Barta bounds for the 2pπ level of NeF¹⁸⁺ at R = 1

An electron in ℝ³ has H = −½Δ − 10/r_A − 9/r_B in atomic units, with A and B fixed 1 apart. With ξ = r_A+r_B and η = r_B−r_A, 2pπ is ρe^(iφ)f(ξ)g(η), in cylindrical ρ and φ, where f has no node and g has no node. We enclose its energy E without any integral.

Bounds are rounded outwards (lower ones down, upper ones up). Gaps come from the printed bounds.

The atomic ψ = ρe^(iφ)exp(−5r_A) has Hψ/ψ = −25/2 − 9/r_B, which has no floor. With both cusps, ρe^(iφ)exp(−5r_A − (9/2)r_B) has Hψ/ψ = −181/8 − (45/2)cos θ, where AB subtends θ at the electron, so −361/8 ≤ E ≤ −1/8.

For E = −2p², 2r_Ar_B(H−E) acts on fg as the sum of
X = −(ξ²−1)∂² − 4ξ∂ + p²(ξ²−1) − 19ξ and Y = −(1−η²)∂² + 4η∂ + p²(1−η²) − η.
X's lowest eigenvalue α and Y's lowest β grow with p and cancel at 2pπ, so α + β ≥ 0 at some p proves E ≥ −2p². By Barta's inequality they lie within the ranges of Xf/f and Yg/g for positive trial functions.

From below, take p = 3.35, t = (ξ−1)/(ξ+1) in [0,1), and f = (ξ+1)^(0.84) e^(−3.35ξ)h(t). Then Xf/f has the term (6.7×2.84 − 19)ξ ≥ 0.028, and the rest is −7.308 − 1.546t − [t(1−t)²h″ + (2 − 13.72t − 1.68t²)h′]/h. Put h = exp(∫v dt) with v = 0.1. That makes the rest
−7.508 − 0.184t + 0.188t² − 0.01t³,
whose turning and end values are −7.508 at t = 0, −7.554 at 0.51 and −7.514 at 1. Adding the ξ term's 0.028, α ≥ −7.53.
Put g = exp(∫v dη) with v = 0.5 + 2.4η − 0.6η². Then Yg/g = 11.223 − η − 11.223η² − (1−η²)(2.65 + 1.2η + 5.16η² − 2.88η³ + 0.36η⁴) + 4η(0.5 + 2.4η − 0.6η²)
= 8.573 − 0.2η − 4.133η² + 1.68η³ + 4.8η⁴ − 2.88η⁵ + 0.36η⁶,
whose turning and end values are 11.000 at η = −1, 7.701 at −0.62, 8.575 at −0.02, 7.695 at 0.70 and 8.200 at 1. So β ≥ 7.69, α + β ≥ 0.16, and E ≥ −2(3.35)² ≥ −22.45. Here and below, coefficients are shown rounded, but each step and value uses the exact ones.

From above, take p = 3.27, and f = (ξ+1)^(0.9) e^(−3.27ξ)h(t). Then Xf/f has the term (6.54×2.9 − 19)ξ ≤ −0.034, and the rest is −7.686 − 1.71t − [t(1−t)²h″ + (2 − 13.28t − 1.8t²)h′]/h. Put h = exp(∫v dt) with v = 0.1. That makes the rest
−7.886 − 0.392t + 0.2t² − 0.01t³,
which runs from −7.8860 at t = 0 to −8.0880 at 1. Adding the ξ term's −0.034, α ≤ −7.920.
Put g = exp(∫v dη) with v = 1 + 1.9η − 0.7η². Then Yg/g = 10.6929 − η − 10.6929η² − (1−η²)(2.9 + 2.4η + 2.21η² − 2.66η³ + 0.49η⁴) + 4η(1 + 1.9η − 0.7η²)
= 7.7929 + 0.6η − 2.4029η² + 2.26η³ + 1.72η⁴ − 2.66η⁵ + 0.49η⁶,
whose turning and end values are 7.4000 at η = −1, 6.2996 at −0.76, 7.8376 at 0.17, 7.8066 at 0.49, 7.8571 at 0.85 and 7.8000 at 1. So β ≤ 7.858, α + β ≤ −0.062, and E ≤ −2(3.27)² ≤ −21.38.

At p = 3.35, α's floor −7.53 becomes −8.83 without the coefficient 0.1. At p = 3.35, β's floor 7.69 becomes 6.20 without the coefficient 0.5, −1.40 without the coefficient 2.4 and 7.28 without the coefficient −0.6. Without (ξ+1)^(0.84), Xf/f would fall like −5.6ξ and give no bound.

Tuning p and the polynomials in the two exponents, of the listed degrees in t and η, gives these bounds on E. It starts from a fit to the finite-difference results below. The slack is how far the floors lie under α and β at the true p.
degrees | lower | upper | gap/(−E) | slack under α, β | time
0, 0 | −49.3 | −18.2 | 143% | 1, 9 | 4 ms
0, 1 | −45.2 | −20.4 | 114% | 1, 8 | 50 ms
1, 2 | −22.6 | −20.7 | 8.7% | 0.002, 0.6 | 0.1 s
1, 3 | −22.17 | −21.53 | 2.9% | 0.002, 0.3 | 0.2 s
2, 4 | −21.97 | −21.57 | 1.8% | 0.0001, 0.2 | 0.3 s
3, 6 | −21.800 | −21.724 | 0.35% | <10⁻⁶, 0.03 | 0.2 s
4, 8 | −21.768 | −21.754 | 0.064% | <10⁻⁶, 0.005 | 0.3 s

Finite differences, uncertified, give E ≈ −21.7612 and α = −β ≈ −7.807. At degree 3, the best Yg/g touches its floor at −0.61 (weight 0.46) and 0.69 (weight 0.54), the weights being the Lagrange multipliers of the search for the highest floor. As a distribution these have ⟨η⟩ = 0.09 and ⟨η²⟩ = 0.43, against the true 0.33 and 0.37.